Landau levels with both Rashba and Dresselhaus coupling

An electron in the continuum plane has H = ½π² + (σ_xπ_y − σ_yπ_x) + 0.8(σ_xπ_x − σ_yπ_y) − ½σ_z, with π = p + (−y, x) for a field B = 2, Pauli matrices σ and ħ = m = e = 1. With n the Landau index, the parity (−1)ⁿσ_z is conserved. Enclose E, the lowest Landau level of parity +1.

Bounds, including intermediate ones, are rounded outwards (lower ones down, upper ones up). Relative gaps and percentages come from the printed numbers.

The state (n, σ_z) has energy 2(n + ½) − ½σ_z. The Rashba term joins (n, ↑) to (n + 1, ↓), with the squared element 2·2·1²(n + 1) = 4(n + 1). The Dresselhaus term joins (n, ↓) to (n + 1, ↑), with 2.56(n + 1). The sector is a chain with energies aᵢ and bonds bᵢ from i to i + 1:
i | n, spin | aᵢ | bᵢ²
0 | 0, ↑ | 0.5 | 4
1 | 1, ↓ | 3.5 | 5.12
2 | 2, ↑ | 4.5 | 12
3 | 3, ↓ | 7.5 | 10.24
4 | 4, ↑ | 8.5 | 20
5 | 5, ↓ | 11.5 | 15.36
6 | 6, ↑ | 12.5 | 28
7 | 7, ↓ | 15.5 | 20.48
8 | 8, ↑ | 16.5 | 36
9 | 9, ↓ | 19.5 | 25.6

Completing the square on the lowering operator leaves 1 − 0.5 − 2 = −1.5 for ↑ and 1 + 0.5 − 1.28 = 0.22 for ↓, so H ≥ −1.5.

Cutting the chain gives upper bounds. For lower bounds, Cauchy–Schwarz trades each bond b of the tail for shifts −w and −b²/w of its two sites. If the tail then stays above ε, there are at most as many levels below ε as negative pivots dᵢ = aᵢ − ε − bᵢ²/dᵢ₊₁.

Keep 4 sites, with w alternating between 1.4 and 2 from b₃ on. Site 4 becomes 8.5 − 2 − 10.24/1.4 ≥ −0.815, and site 5 becomes 11.5 − 1.4 − 20/2 ≥ 0.100. Every two sites these rise by 0.34 and 0. At ε = −0.858:
  d₃ = 8.358 − 1.4 ≈ 6.958
  d₂ = 5.358 − 12/6.958 ≈ 3.63337
  d₁ = 4.358 − 5.12/3.63337 ≈ 2.9488
  d₀ = 1.358 − 4/2.9488 ≈ 0.0015
With no negative pivots, E ≥ −0.858. The plain cut at ε = −0.828 has
  d₃ = 8.328
  d₂ = 5.328 − 12/8.328 ≈ 3.88708
  d₁ = 4.328 − 5.12/3.88708 ≈ 3.01082
  d₀ = 1.328 − 4/3.01082 ≈ −0.00054
With one negative pivot, E ≤ −0.828.

Keep 8 sites, with w alternating between 1.4 and 2 from b₇ on. Site 8 becomes 16.5 − 2 − 20.48/1.4 ≥ −0.128572, and site 9 becomes 19.5 − 1.4 − 36/2 ≥ 0.100000. Every two sites these rise by 0.34 and 0. At ε = −0.855991:
  d₇ = 16.355991 − 1.4 ≈ 14.955991
  d₆ = 13.355991 − 28/14.955991 ≈ 11.48383154
  d₅ = 12.355991 − 15.36/11.48383154 ≈ 11.018458318
  d₄ = 9.355991 − 20/11.018458318 ≈ 7.540855032
  d₃ = 8.355991 − 10.24/7.540855032 ≈ 6.998054804
  d₂ = 5.355991 − 12/6.998054804 ≈ 3.641228779
  d₁ = 4.355991 − 5.12/3.641228779 ≈ 2.949872266
  d₀ = 1.355991 − 4/2.949872266 ≈ 0.000000083
With no negative pivots, E ≥ −0.855991. The plain cut at ε = −0.855976 has
  d₇ = 16.355976
  d₆ = 13.355976 − 28/16.355976 ≈ 11.644063
  d₅ = 12.355976 − 15.36/11.644063 ≈ 11.036849
  d₄ = 9.355976 − 20/11.036849 ≈ 7.5438646
  d₃ = 8.355976 − 10.24/7.5438646 ≈ 6.9985815
  d₂ = 5.355976 − 12/6.9985815 ≈ 3.6413428
  d₁ = 4.355976 − 5.12/3.6413428 ≈ 2.9499013
  d₀ = 1.355976 − 4/2.9499013 ≈ −0.0000016
With one negative pivot, E ≤ −0.855976.

In exact arithmetic, with gaps relative to the cyclotron energy 2:
sites | first w | lower | upper | relative gap | seconds
1 | 2 | −1.6 | 0.6 | 1.1 | 0.04
2 | 1.6 | −0.92 | −0.49 | 0.22 | 0.03
3 | 2 | −0.89 | −0.73 | 0.080 | 0.03
4 | 1.4 | −0.858 | −0.828 | 0.015 | 0.04
5 | 2 | −0.8569 | −0.8495 | 0.0037 | 0.04
6 | 1.4 | −0.85604 | −0.85510 | 4.7e-4 | 0.04
8 | 1.4 | −0.855991 | −0.855976 | 7.5e-6 | 0.04
10 | 1.4 | −0.85599013 | −0.85598999 | 7.0e-8 | 0.04

The eigenstate's weights on sites 0 to 7 are about 0.5917, 0.2720, 0.1051, 0.0257, 0.0046, 7.6e-4, 8.9e-5 and 1.1e-5 (uncertified). They give ⟨σ_z⟩ ≈ 0.403. Second-order perturbation theory from site 0 gives 0.5 − 4/3 ≈ −0.8333, which is above the best upper bound by 1.1% of 2.

The first three levels of each parity:
parity | level | lower | upper
+1 | 1 | −0.85600 | −0.85599
+1 | 2 | 1.13901 | 1.13902
+1 | 3 | 3.54095 | 3.54096
−1 | 1 | −0.52573 | −0.52572
−1 | 2 | 1.61871 | 1.61872
−1 | 3 | 3.14063 | 3.14064
The ground level has parity +1, and the first gap lies between 0.33026 and 0.33028, against 1 without spin–orbit coupling.